BH₂⁶⁺ as a symmetric line, lowest π state: a lower bound from the local energy, built term by term

An electron moves around these fixed nuclei, with positions (x, y, z) in bohr:
  1: charge 5 at (0, 0, 0)
  2: charge 1 at (0, 0, 1)
  3: charge 1 at (0, 0, −1)
E is the lowest level that is odd in x. In atomic units, without the constant repulsion between the nuclei, H = −∇²/2 + V, where V is the sum over the nuclei of −(charge)/(distance from the nucleus). The lowest such state is χ = x times a positive function, as it has no nodes beyond those that its symmetry forces. Since ∇²χ = 0, ∇²(χf) = χΔf, where Δf = ∇²f + 2∇χ·∇f/χ.
A variational calculation with many Gaussians gives E ≈ −4.749 (computed). The task is to prove a lower bound without a basis set.

Terms that are alike share a coefficient, and are written as sums:
  Σ is over all the nuclei
  Σ_A is over nucleus 1
  Σ_B is over nuclei 2 and 3
  Σ_K is over the pairs (1, 2) and (1, 3), 1.0 apart
  Σ_L is over the pair (2, 3), 2.0 apart
Inside a sum, a is the electron's distance from the first nucleus and b from the second. So |∇a| = 1 and Δa = 4/a, and c = ∇a·∇b is the cosine of the angle between the directions to the two nuclei. Also r² = x² + y² + z².

The local energy of φ = χ exp(−S) is
  W = Hφ/φ = V + ΔS/2 − |∇S|²/2.
For any state ψ of this symmetry, integration by parts gives ⟨ψ|H − W|ψ⟩ = ∫|∇ψ − ψ∇φ/φ|²/2 ≥ 0, so E ≥ inf W (Barta's inequality). Here S must be finite inside the region. It may have cusps, but no kink across a surface, which would add a delta function to W. W is concave in the coefficients of S, so optimizing them is a convex problem with one constraint for each configuration, and only a few constraints are active. Adding a multiple of f to S changes W at the rate Δf/2 − ∇S·∇f. It can raise the best bound by at most its coefficient times the sum of these rates, weighted by the active constraints' Lagrange multipliers. Limits are for ε → 0⁺. Where W diverges, the constraint is that its leading coefficient is not negative, and the rates are those of that coefficient. The rates use the printed coefficients. Multipliers and optimized values are only computed. The multipliers add up to 1, apart from those where W diverges, and negligible ones are left out. “Proved” means that W ≥ the bound was verified for all configurations by interval arithmetic on boxes, with 1/r as a coordinate far away, and with each pole bounded through its coefficient. Proved bounds are rounded down, and the gaps and their percentages come from the bounds and E as printed.

Start with S = α Σ_A(a) + β Σ_B(a), a product of orbitals on all the nuclei. W's poles at the nuclei must not be negative, so α ≥ 5/2 and β ≥ 1/2. But far away all the ∇a are parallel, so |∇S|² tends to at least 49/4, and the best bound is only −49/8. S needs each cusp only near its own nucleus.

Each new term comes from a scan of simple ones, with additive constants sized from the variational calculation. Every candidate in turn is added, with all the coefficients roughly optimized, and one is picked by how close its bound comes to the computed E, with a penalty for a long formula. The other candidates shown are sampled afterwards, favouring those that gain, but leaving out any that beat it or nearly tie. Pairs of the candidates shown are tried too, though some may be skipped. A pair is kept only if it looks clearly better than those tried that include the term picked and have no tiny coefficient. The search also tries dropping a term that it added earlier. These tries are reported only when they are adopted.

Round 1. About 140 candidates are tried for a term γf, including these:
  f = ln(Σ(1/(3 + a)⁴)), for which, with m for the sum, ∇m = Σ((−4/(3 + a)⁵)∇a), Δm = Σ(20/(3 + a)⁶ − 16/(a(3 + a)⁵)) and Δf = Δm/m − |∇m|²/m².
  f = ln(2 Σ_A(exp(−3a)) + Σ_B(exp(−3a))).
  f = ln(5 Σ_A(exp(−2a)) + Σ_B(exp(−2a))).
  f = ln(Σ(1/(2 + a)⁴)), for which, with m for the sum, ∇m = Σ((−4/(2 + a)⁵)∇a), Δm = Σ(20/(2 + a)⁶ − 16/(a(2 + a)⁵)) and Δf = Δm/m − |∇m|²/m².
With all the coefficients optimized again:
  f | best γ | bound
  ln(Σ(1/(3 + a)⁴)) | −0.56 | −4.90
  ln(2 Σ_A(exp(−3a)) + Σ_B(exp(−3a))) | −0.12 | −4.81
  ln(5 Σ_A(exp(−2a)) + Σ_B(exp(−2a))) | −0.35 | −4.79
  ln(Σ(1/(2 + a)⁴)) | −0.33 | −4.91
Keep ln(5 Σ_A(exp(−2a)) + Σ_B(exp(−2a))), so that S = α Σ_A(a) + β Σ_B(a) + γ ln(5 Σ_A(exp(−2a)) + Σ_B(exp(−2a))).
With γ = −0.35, β = 0.19 and α = 1.84, E ≥ −4.794 is proved, which leaves a gap of 0.045 to the computed E.
At the optimum, the active constraints are:
  (1) (0.75, 0, 0.46), 0.88 from nucleus 1: multiplier 1
  (2) (ε, 0, 0), on nucleus 1: εW → 2α − 3.79γ − 5 (to three digits), multiplier 0.21

Round 2. About 130 candidates are tried for a term δf, including these:
  f = Σ_K((a − b)²), Δf = Σ_K(20 − 8a/b − 8b/a − 4c).
  f = Σ_L(1/(a + b)), Δf = Σ_L(−4/(a(a + b)²) − 4/(b(a + b)²) + 4(1 + c)/(a + b)³).
  f = Σ_K(ab/(2 + a + b)), Δf = Σ_K(4a/(b(2 + a + b)) + 4b/(a(2 + a + b)) + 2c/(2 + a + b) − 2a(3 + c)/(2 + a + b)² − 2b(3 + c)/(2 + a + b)² + 4ab(1 + c)/(2 + a + b)³).
  f = ln(5 Σ_A(exp(−5a)) + Σ_B(exp(−5a))).
  f = Σ_B(ln(0.2 + a²)), Δf = Σ_B(10/(0.2 + a²) − 4a²/(0.2 + a²)²).
Two more from the sample are left out, because their weighted sums of rates are unreliable.
With all the coefficients optimized again:
  f | rates at (1), (2) | weighted sum | best δ | bound
  Σ_K((a − b)²) | 0.76, −8.0 | −0.92 | −0.012 | −4.781
  Σ_L(1/(a + b)) | 0.11, 0 | 0.11 | 0.30 | −4.763
  Σ_K(ab/(2 + a + b)) | −0.176, 1.33 | 0.10 | 0.29 | −4.765
  ln(5 Σ_A(exp(−5a)) + Σ_B(exp(−5a))) | 3.1, −10 | 1 | 0.013 | −4.783
  Σ_B(ln(0.2 + a²)) | −0.33, 0 | −0.33 | −0.045 | −4.781
Keep Σ_L(1/(a + b)), so that S = α Σ_A(a) + β Σ_B(a) + γ ln(5 Σ_A(exp(−2a)) + Σ_B(exp(−2a))) + δ Σ_L(1/(a + b)).
With δ = 0.3, γ = −0.34, β = 0.237 and α = 1.856, E ≥ −4.7633 is proved, which leaves a gap of 0.014.
At the optimum, the active constraints are:
  (1) (0.52, 0, 0.45), 0.69 from nucleus 1: multiplier 0.58
  (2) (1.2, 0, 0.5), 1.3 from nuclei 1 and 2: multiplier 0.42
  (3) (ε, 0, 0), on nucleus 1: εW → 2α − 3.79γ − 5 (to three digits), multiplier 0.19

Round 3. About 120 candidates are tried for a term ηf, including these:
  f = ln(0.1 Σ_A(exp(−2a)) + Σ_B(exp(−2a))).
  f = ln(0.1 Σ_A(exp(−3a)) + Σ_B(exp(−3a))).
  f = Σ_K(a/(a + b)), Δf = Σ_K(4/(a(a + b)) − 2(3 + c)/(a + b)² − 4a/(b(a + b)²) + 4a(1 + c)/(a + b)³).
  f = ln(Σ(exp(−1.2a))), for which, with m for the sum, ∇m = Σ((−1.2 exp(−1.2a))∇a), Δm = Σ((1.44 − 4.8/a) exp(−1.2a)) and Δf = Δm/m − |∇m|²/m².
With all the coefficients optimized again:
  f | rates at (1), (2), (3) | weighted sum | best η | bound
  ln(0.1 Σ_A(exp(−2a)) + Σ_B(exp(−2a))) | −2.4, 2.0, −1.1 | −0.76 | −0.011 | −4.7546
  ln(0.1 Σ_A(exp(−3a)) + Σ_B(exp(−3a))) | −4.1, 2.9, −3.0 | −1.7 | −0.0049 | −4.7544
  Σ_K(a/(a + b)) | −0.62, −0.25, 4.0 | 0.30 | 0.023 | −4.7562
  ln(Σ(exp(−1.2a))) | −0.74, 1.4, −1.5 | −0.13 | −0.062 | −4.7552
Keep ln(0.1 Σ_A(exp(−3a)) + Σ_B(exp(−3a))), so that S = α Σ_A(a) + β Σ_B(a) + γ ln(5 Σ_A(exp(−2a)) + Σ_B(exp(−2a))) + δ Σ_L(1/(a + b)) + η ln(0.1 Σ_A(exp(−3a)) + Σ_B(exp(−3a))).
With η = −0.005, δ = 0.31, γ = −0.287, β = 0.234 and α = 1.949, E ≥ −4.7546 is proved, which leaves a gap of 0.0056.

In all, S = 1.949 Σ_A(a) + 0.234 Σ_B(a) − 0.287 ln(5 Σ_A(exp(−2a)) + Σ_B(exp(−2a))) + 0.31 Σ_L(1/(a + b)) − 0.005 ln(0.1 Σ_A(exp(−3a)) + Σ_B(exp(−3a)))
gives E ≥ −4.7546. The gap is 0.12% of the binding energy, −E.